9 repelling beads joined by 12 springs

Classical beads a to i move in three dimensions. Each of the springs ab, bc, be, cd, cf, ch, de, dg, ef, eh, fg, hi has the energy r²/2, and each of the 36 pairs of beads adds −ln r, r being their distance. Springs can cross. Enclose the lowest energy E₀.

Bounds are rounded outwards (lower ones down, upper ones up), the best c down, and energies in other dimensions up. Unless stated otherwise, gaps come from the printed bounds.

For any w > 0, −ln r ≥ m(w) − wr²/2 with m = (1 + ln w)/2, and equality at w = 1/r². Giving each pair a weight w leaves Σ m(w) plus a quadratic form in the positions, with the matrix Ω = L − L(w), where L is the springs' graph Laplacian and L(w) that of the weights. So Ω ⪰ 0 proves E₀ ≥ Σ m(w).

Equal weights. The degrees are 1, 3, 4, 3, 4, 3, 2, 3, 1, and det(λ − L) = λ(λ − 2)(λ − 3)(λ − 4)(λ² − 4λ + 2)(λ³ − 11λ² + 32λ − 18). Its lowest nonzero root, 0.5858, must cover the eigenvalue 9w of L(w), so w = 0.06508 (rounded down) and E₀ ≥ −31.18.

Paths. There are 12, 13, 8, 3 pairs at graph distances D = 1, 2, 3, 4. Try w = c/D². By Cauchy–Schwarz a pair's r² is at most D times the sum of r² along a shortest path, so it loads each spring there by c/D, shared equally among such paths. The loads, divided by c, are
ab hi: 1 + 2/2 + 3/3 + 2/4 = 3.5
bc be ch eh: 1 + (11/4)/2 + (5/2)/3 + 1/4 = 3.4583
cd cf de ef: 1 + (25/12)/2 + (3/2)/3 + (1/2)/4 = 2.6667
dg fg: 1 + (4/3)/2 + 1/3 + 1/4 = 2.25
Loads up to 1 keep Ω ⪰ 0, so c ≈ 0.2857. The unrounded c gives m ≈ −0.1264, −0.8195, −1.2250, −1.5127 and E₀ ≥ −26.51. Testing Ω directly allows c = 0.3408, for −23.34.

Free weights. E is convex in the Gram matrix of the beads, so its minimum in 8 dimensions is easy to find, and its unrounded distances give the best w, here rounded down.
pairs | D | r | w | m | r in 3D
ab hi | 1 | 1.936 | 0.266 | −0.1621 | 1.93
bc be ch eh | 1 | 1.894 | 0.278 | −0.1401 | 1.89
cd cf de ef | 1 | 1.565 | 0.408 | 0.0518 | 1.40–1.73
dg fg | 1 | 1.477 | 0.458 | 0.1096 | 1.47
ac ae ci ei | 2 | 3.801 | 0.0692 | −0.8354 | 3.80
bd bf dh fh | 2 | 2.932 | 0.116 | −0.5771 | 2.95
bh | 2 | 2.960 | 0.114 | −0.5858 | 2.96
ce | 2 | 0.921 | 1.17 | 0.5785 | 0.88
cg eg | 2 | 2.761 | 0.131 | −0.5163 | 2.79
df | 2 | 1.194 | 0.701 | 0.3224 | 1.15
ad af di fi | 3 | 4.746 | 0.0443 | −1.0584 | 4.76
ah bi | 3 | 4.675 | 0.0457 | −1.0428 | 4.67
bg gh | 3 | 4.088 | 0.0598 | −0.9084 | 4.12
ag gi | 4 | 5.802 | 0.0297 | −1.2583 | 5.83
ai | 4 | 6.117 | 0.0267 | −1.3115 | 6.11
Ω has the diagonal 0.405, 1.727, 1.189, 0.704, 1.189, 0.704, 0.643, 1.727, 0.405, and exact elimination finds only the positive pivots 0.405, 0.396, 0.278, 0.270, 0.03, 0.007, 0.005, 0.006. So E₀ ≥ −18.790. Weights of 14 digits (<0.01 s) give −18.759, and with the best of 150 descents in 3D,
−18.759 ≤ E₀ ≤ −18.711.

Relative to the spring energy, which the virial theorem fixes at 18, the gap is 69% with equal weights, 43% with paths, 26% with the best c and 0.27% with free weights. The relaxed optimum spans 4 dimensions (numerically), with Σx² = 23.2, 23.1, 0.713, 0.424 along its principal axes. The trial has Σx² = 23.5, 23.0, 1.05. Of the gap, from unrounded values, 0.8% is the quadratic form Ω, and the tangents lose 99.2%, led by the rows of cd (91.8%), ce (3.4%) and df (2.8%). The best energies found in 1D (−13.526) and in 2D (−18.505) obey the same bound.